The transverse-field Ising model on a cuboctahedron with capped squares, at Γ = 1.5

With Pauli matrices on 18 sites, H = C − Γ Σ Xᵢ and C = Σ J ZᵢZⱼ over 48 bonds:
J = 1 on the path 1–2–…–18, 1–6, 1–13, 1–17, 2–4, 2–6, 2–16, 2–17, 3–9, 3–16, 4–6, 4–8, 4–9, 5–7, 5–8, 6–13, 7–11, 7–12, 7–13, 8–10, 8–11, 9–15, 9–16, 10–15, 11–14, 11–15, 12–14, 13–17, 14–17, 14–18, 15–18, 16–18
Bound the lowest energy E₀.

Bounds are rounded outwards (lower ones down, upper ones up), and the values g(b) are rounded down before they are summed. Errors come from the printed bounds.

C is least, −16, in 1152 configurations, such as {1,4,7,10,14,16} down, which frustrates 2–3, 2–6, 2–17, 3–9, 5–6, 5–8, 6–13, 8–9, 8–11, 9–15, 11–12, 11–15, 12–13, 13–17, 15–18, 17–18. So −16 − 18×1.5 = −43 ≤ E₀ ≤ −27, the energy with every X = 1. Give each site half of its bonds' energy, of size at most ½Σ|J|. Xᵢ anticommutes with that, so E₀ ≥ −6×√(1.5² + 2²) − 12×√(1.5² + 3²) ≥ −55.250. That ignores frustration. Sharing out only 0.2C, and bounding the rest by C's minimum, E₀ ≥ −0.8×16 − 6×√(1.5² + 0.4²) − 12×√(1.5² + 0.6²) ≥ −41.502.

No off-diagonal element is positive, so E₀ ≥ min Hψ/ψ over configurations, for any ψ > 0 (Barta). Take ψ = r^(C/2) with r = 0.81. If flipping site i raises C by 2bᵢ, then Hψ/ψ = Σ g(bᵢ) with g(b) = −b/2 − 1.5×0.81ᵇ, which is at least −3.424 at b = 6, −2.646 at 4, −1.985 at 2, −1.5 at 0, −1.287 at −2, −1.485 at −4, −2.312 at −6. The worst configuration at each value of C:
C | configurations | down spins of the worst | Hψ/ψ
−16 | 1152 | {1,4,7,10,14,16} | 4g(6) + 2g(4) + 12g(0) ≥ −36.988
−12 | 11,456 | {2,5,9,11,13,14} | 2g(6) + 3g(4) + 2g(2) + 9g(0) + 2g(−2) ≥ −34.83
−8 | 38,568 | {2,5,9,11,13} | 4g(6) + g(4) + 8g(0) + 4g(−2) + g(−4) ≥ −34.975
−4 | 57,912 | {1,4,7,10,14} | 3g(6) + 2g(4) + 6g(0) + 6g(−2) + g(−6) ≥ −34.598
0 | 62,194 | {2,9,11,13} | 4g(6) + 4g(0) + 8g(−2) + 2g(−4) ≥ −32.962
4 | 42,936 | {2,5,9,11} | 3g(6) + g(4) + 4g(0) + 6g(−2) + 3g(−4) + g(−6) ≥ −33.407
8 | 26,556 | {1,4,7,10} | 2g(6) + 2g(4) + 3g(0) + 6g(−2) + 3g(−4) + 2g(−6) ≥ −33.441
12 | 12,272 | {1,3,4,7} | g(6) + 2g(4) + g(2) + 3g(0) + 4g(−2) + 5g(−4) + 2g(−6) ≥ −32.398
16 | 5886 | {1,4,7} | 2g(6) + g(4) + 2g(0) + 5g(−2) + 5g(−4) + 3g(−6) ≥ −33.29
20 | 2160 | {1,4,10} | g(6) + 2g(4) + 6g(−2) + 6g(−4) + 3g(−6) ≥ −32.284
24 | 720 | {4,7} | 2g(6) + g(0) + 4g(−2) + 7g(−4) + 4g(−6) ≥ −33.139
28 | 216 | {1,4} | g(6) + g(4) + 4g(−2) + 7g(−4) + 5g(−6) ≥ −33.173
32 | 78 | {1,3} | 2g(4) + g(−2) + 10g(−4) + 5g(−6) ≥ −32.989
36 | 24 | {2} | g(6) + 2g(−2) + 8g(−4) + 7g(−6) ≥ −34.062
40 | 12 | {1} | g(4) + 9g(−4) + 8g(−6) ≥ −34.507
48 | 2 | {} | 6g(−4) + 12g(−6) ≥ −36.654
So Barta's bound is E₀ ≥ −36.988.

The eigenvector certifies −32.62542 ≤ E₀ ≤ −32.62541. It has mean X ≈ 0.83, and weight ≈ 0.24 on the 1152 minima of C. Optimized Barta and Rayleigh bounds, with sizes counted after symmetry, and errors from that upper end relative to the 5.62541 that it gains below −27:
  log ψ ∝ C (1 parameter, 0.4 s): −36.976 (77%) and −32.281 (6.1%)
  a weight per bond (2 parameters, 0.4 s): −36.874 (76%) and −32.282 (6.1%)
  + ZᵢZⱼ at distance 2 (6 parameters, 0.5 s): −33.824 (21%) and −32.587 (0.68%)
  + all ZᵢZⱼ (9 parameters, 0.5 s): −33.663 (18%) and −32.606 (0.35%)
  + any function of each bᵢ (15 parameters, 1 s): −33.048 (7.5%) and −32.6190 (0.11%)
Minimizing ⟨H⟩ subject only to ⟨O†O⟩ ≥ 0 needs no enumeration. It gives −33.817 (21%; 29 moments) with O spanned by 1 and single Paulis, −33.817 (21%; 77 moments, 0.2 s) with bond ZZ too and −32.773 (2.6%; 615 moments, 8 s) with all bond strings.

The two simple lower bounds at other fields, each retuned, with wC shared out among the sites and the rest bounded by C's minimum:
Γ | w | anticommutation ≥ | r | Barta ≥ | E₀ ≤
0.25 | 0.05 | −20.32 | 0.62 | −19.14 | −17.95
1 | 0.15 | −33.03 | 0.765 | −29.49 | −25.76
3 | 0.4 | −67.01 | 0.8778 | −61.06 | −57.16
10 | 1 | −186.48 | 0.9546 | −182.88 | −181.09